Sharing the kinetic energy among the terms of the potential −1/r^(3/2) + 0.5r + r³

In the continuum in three dimensions, H = −∇² + V(r) (ħ = 1, mass ½), with V(r) = −1/r^(3/2) + 0.5r + r³. Bound the lowest level E for ℓ = 0, ℓ = 4 and ℓ = 6 by splitting H into three one-term problems. Errors, in brackets, are relative to the kinetic energy.

Bounds are rounded outwards (lower ones down, upper ones up), and the scaled levels ε are rounded down. Errors come from the printed numbers.

Give each term a share x of T = −∇². The lowest level of a sum is at least the sum of the lowest levels, which by scaling are ε/x³ for −1/r^(3/2), 0.5^(2/3) x^(1/3) ε for 0.5r and x^(3/5) ε for r³. Each ε is the level for coefficients of unit size. It depends on λ, where the centrifugal term is (λ² − ¼)/r². Validated node counts bound ε from below. The best shares make ⟨T⟩ equal in the pieces' own ground states. Next, λ²/r² can have its own shares y, so that a piece's kinetic part is proportional to x(−d²/dr² − 1/(4r²)) + yλ²/r², and its own λ is λ√(y/x). The best y make the pieces agree on ⟨1/r²⟩ too. Moments are uncertified, as is a piece's slack, which is its energy in the true state minus its lowest level. Errors are measured from the middle of the true level's interval.

For ℓ = 0, λ = 0.5, and the true level has 1.5674 < E < 1.5675, ⟨T⟩ ≈ 3.75 and ⟨1/r²⟩ ≈ 7.35. With ε = −0.29863, 2.3381 and 3.45056, equal shares give −8.063 + 1.021 + 1.785, or E ≥ −5.26 (182%), and ⟨T⟩ ≈ 72.6, 1.02 and 3.21. Shares 0.7053, 0.0497 and 0.245 give −0.851 + 0.542 + 1.484, or E ≥ 1.17 (11%), with ⟨T⟩ ≈ 3.62, 3.63 and 3.63, and ⟨1/r²⟩ ≈ 8.73, 5.24 and 4.58. With both kinds of share:
term | x | y | own λ | ε | level | ⟨1/r²⟩ | share of slack
−1/r^(3/2) | 0.46 | 0.8906 | 0.69572 | −0.0839967 | −0.863 | 7.86 | 59%
0.5r | 0.077 | 0.0215 | 0.26421 | 2.0651 | 0.553 | 7.86 | 2%
r³ | 0.463 | 0.0879 | 0.21786 | 2.72728 | 1.718 | 7.86 | 39%
This sums to E ≥ 1.40 (4.5%), so y removes 58% of the error. The radial function exp(−½r/b) has ⟨H⟩ ≈ 0.25/b² − 0.443113/b^(3/2) + 1.5b + 60b³. At b = 0.243 that is 4.234 − 3.699 + 0.365 + 0.861, so E ≤ 1.77 (5.4%). The radial function exp(−½(r/b)^1.3) has ⟨H⟩ ≈ 0.588991/b² − 0.794947/b^(3/2) + 0.91697b + 11.6675b³. At b = 0.401 that is 3.6629 − 3.1306 + 0.3677 + 0.7523, so E ≤ 1.653 (2.3%).

For ℓ = 4, λ = 4.5, and the true level has 15.93951 < E < 15.93952, ⟨T⟩ ≈ 9.65 and ⟨1/r²⟩ ≈ 0.385. With ε = −0.00000809249, 5.79442 and 15.5358, equal shares give −0.0002 + 2.531 + 8.036, or E ≥ 10.56 (56%), and ⟨T⟩ ≈ 0.00197, 2.53 and 14.5. Shares 0.0398, 0.0447 and 0.9155 give −0.1284 + 1.2955 + 14.7343, or E ≥ 15.901 (0.40%), with ⟨T⟩ ≈ 9.68, 9.66 and 9.66, and ⟨1/r²⟩ ≈ 0.443, 0.400 and 0.383. With both kinds of share:
term | x | y | own λ | ε | level | ⟨1/r²⟩
−1/r^(3/2) | 0.0048 | 0.045 | 13.778 | −0.0000000132457 | −0.11977 | 0.384
0.5r | 0.032 | 0.0481 | 5.5171 | 6.50462 | 1.30092 | 0.385
r³ | 0.9632 | 0.9069 | 4.3665 | 15.0931 | 14.75735 | 0.385
This sums to E ≥ 15.9385 (0.011%), so y removes 97% of the error. The radial function r⁴ exp(−½(r/b)^2.2) has ⟨H⟩ ≈ 7.070315/b² − 0.378074/b^(3/2) + 1.01368b + 9.40817b³. At b = 0.856 that is 9.64920 − 0.47738 + 0.86771 + 5.90101, so E ≤ 15.9406 (0.011%).

For ℓ = 6, λ = 6.5, and the true level has 23.027397 < E < 23.027398, ⟨T⟩ ≈ 13.8 and ⟨1/r²⟩ ≈ 0.279. With ε = −0.00000101928, 7.1559 and 22.4001, equal shares give −0.00003 + 3.13 + 11.59, or E ≥ 14.7 (60%), and ⟨T⟩ ≈ 0.000248, 3.13 and 20.9. Shares 0.0217, 0.0361 and 0.9422 give −0.0998 + 1.4899 + 21.6140, or E ≥ 23.004 (0.17%), with ⟨T⟩ ≈ 13.8, 13.8 and 13.8, and ⟨1/r²⟩ ≈ 0.310, 0.287 and 0.278. With both kinds of share:
term | x | y | own λ | ε | level | ⟨1/r²⟩
−1/r^(3/2) | 0.0032 | 0.0236 | 17.652 | −0.00000000309585 | −0.094478 | 0.279
0.5r | 0.024 | 0.0382 | 8.2005 | 8.2182 | 1.493346 | 0.279
r³ | 0.9728 | 0.9382 | 6.3834 | 21.9887 | 21.627867 | 0.279
This sums to E ≥ 23.02673 (0.0048%), so y removes 97% of the error. The radial function r⁶ exp(−½(r/b)^2.2) has ⟨H⟩ ≈ 9.8926015/b² − 0.2953806/b^(3/2) + 1.174907b + 14.189722b³. At b = 0.848 that is 13.756844 − 0.378258 + 0.996321 + 8.652895, so E ≤ 23.02781 (0.0030%).